Contact forces on a line: energy bounds for ABCD with masses 2 : 2 : 6 : 3

Particles on a continuous line, at zero total momentum, have H = Σpᵢ²/2mᵢ − Σgᵢⱼ δ(xᵢ − xⱼ), with ħ = 1, masses m_A = 2, m_B = 2, m_C = 6 and m_D = 3, and couplings g_AB = 2, g_AC = 2, g_AD = 4, g_BC = 1, g_BD = 2 and g_CD = 1. Bound the bottom E of the spectrum of ABCD, and test its stability.

Bounds given as decimals are rounded outwards (lower ones down, upper ones up), and decimal values of ε down. Percentages come from the printed numbers.

Pairs. If the kinetic energy is shared out as Σaᵢⱼpᵢⱼ², with pᵢⱼ conjugate to xᵢ − xⱼ, each attractive pair contributes at least −g²/4a. With μ the reduced mass, the naive a = 1/(6μ) drops the pairs' overall motion, and Hall and Post's a = (mᵢ + mⱼ)/(2μΣm) does not. Their optimized version also mixes spectators' momenta into each pᵢⱼ (particles are numbered alphabetically). Percentages are gaps to the best upper bound, relative to its size.
The attractive pairs AB, AC, AD, BC, BD and CD get a = (1/6, 1/9, 5/36, 1/9, 5/36, 1/12) and E ≥ −6 − 9 − 144/5 − 9/4 − 36/5 − 3 = −225/4 (98%), or a = (2/13, 8/39, 25/156, 8/39, 25/156, 9/52) and E ≥ −13/2 − 39/8 − 624/25 − 39/32 − 156/25 − 13/9 ≥ −45.24 (59%). With p₁₂ = (p₁ − p₂)/2 + (1/8)p₃ + (9/56)p₄, p₁₃ = (p₁ − p₃)/2 − (1/40)p₂ + (1/20)p₄, p₁₄ = (p₁ − p₄)/2 − (1/17)p₂ − (1/34)p₃, p₂₃ = (p₂ − p₃)/2 − (4/27)p₁ − (7/54)p₄, p₂₄ = (p₂ − p₄)/2 − (11/52)p₁ − (2/13)p₃ and p₃₄ = (p₃ − p₄)/2 − (3/38)p₁ − (1/38)p₂, the shares can be a = (0.20512, 0.17014, 0.32624, 0.10401, 0.20178, 0.087574), rounded down, and E ≥ −33.23 (17%).

Orderings. Cut space into the orderings of the particles, and split each contact's g into shares y and y′ for the two orderings that meet there. In one ordering, give the particles numbers u that step up by y from left to right. Completing the squares |∂ᵢΨ + 2mᵢuᵢΨ|², with Σmu shifted to 0, absorbs those shares and leaves the energy ε = −2[Σmu² − (Σmu)²/Σm], so E ≥ min ε. One choice is y = g/2. Another is Barta's, 2mᵢuᵢ = −∂ᵢ ln ψ for ψ = exp(−Σκᵢⱼ|xᵢ − xⱼ|) with κ = μg, and then ε is ψ's local energy. Mirror images are counted together.
Here κ = 2 (AB), 3 (AC), 24/5 (AD), 3/2 (BC), 12/5 (BD) and 2 (CD).
ordering | ε for y = g/2 | 2mu from ψ | its ε
ABCD | −137/13 | −49/5, −19/10, 5/2, 46/5 | −1977/50
ABDC | −281/13 | −49/5, −19/10, 26/5, 13/2 | −1647/50
ACBD | −216/13 | −49/5, −1/2, 11/10, 46/5 | −961/25
ACDB | −176/13 | −49/5, −1/2, 22/5, 59/10 | −899/25
ADBC | −513/13 | −49/5, 2/5, 29/10, 13/2 | −1483/50
ADCB | −297/13 | −49/5, 2/5, 7/2, 59/10 | −844/25
BACD | −239/13 | −59/10, −29/5, 5/2, 46/5 | −1587/50
BADC | −617/13 | −59/10, −29/5, 26/5, 13/2 | −1257/50
BCAD | −567/13 | −59/10, −7/2, 1/5, 46/5 | −596/25
BDAC | −864/13 | −59/10, −22/5, 19/5, 13/2 | −953/50
CABD | −512/13 | −13/2, −19/5, 11/10, 46/5 | −1077/50
CBAD | −665/13 | −13/2, −29/10, 1/5, 46/5 | −987/50
Halving is limited by BDAC, where u = (0, 1, 3, 4) and E ≥ −2[117 − 33²/13] = −864/13 (134%). Barta's choice is limited by ABCD, and gives E ≥ −1977/50 (39%).

Best shares. Maximizing min ε, with y + y′ ≥ g at each contact, is a convex problem, whose solution is rounded here. The last column compares its multipliers with the orderings' probabilities in the best one-term trial state, each rounded so that they add up to 1.
ordering | y | ε | probability
ABCD | 1.695, 0.627, 1.058 | −28.72 | 0.067 / 0.055
ABDC | 1.709, 1.215, −0.058 | −28.70 | 0.071 / 0.067
ACBD | 1.901, 0.373, 1.157 | −28.70 | 0.072 / 0.060
ACDB | 2.005, 0.72, 0.843 | −28.72 | 0.104 / 0.094
ADBC | 2.218, 0.785, −0.019 | −28.73 | 0.078 / 0.081
ADCB | 2.293, 0.28, 1.019 | −28.71 | 0.112 / 0.103
BACD | 0.305, 1.547, 1.103 | −28.72 | 0.090 / 0.083
BADC | 0.291, 2.191, −0.103 | −28.70 | 0.093 / 0.101
BCAD | 1.032, 0.453, 1.707 | −28.72 | 0.097 / 0.099
BDAC | 0.757, 1.809, −0.005 | −28.73 | 0.090 / 0.110
CABD | 0.099, 1.194, 1.243 | −28.70 | 0.060 / 0.070
CBAD | −0.032, 0.806, 1.782 | −28.72 | 0.066 / 0.077
So E ≥ −28.73, and with six decimals in y, E ≥ −28.72 (0.91%, 0.09 s).

Upper bounds. The state exp(−Σ c × gap between neighbours) is continuous if each rate c depends only on the two groups that the gap separates, and an ordering then has weight Π1/c, as does its mirror image.
Barta's ψ has c = 49/5 (A|BCD), 59/10 (B|ACD), 13/2 (C|ABD), 46/5 (D|ABC), 117/10 (AB|CD), 103/10 (AC|BD) and 47/5 (AD|BC), and the weighted mean of its ε gives E ≤ −27.95. Rates (9.1, 6.1, 7.8, 9.5, 12, 11, 10) give −28.28, and a sum of six such terms gives −28.46 (8.5 s).

Result. The same method bounds the fragments, whose energies are the break-up thresholds. For the whole cluster, −28.72 ≤ E ≤ −28.46. The thresholds obey E(ABD) ≥ −17.41, E(ACD) ≥ −17.08, E(BC) + E(AD) ≥ −10.35 and E(ABC) ≥ −7.52, and the rest are no lower than the last, so ABCD is stable by at least 11.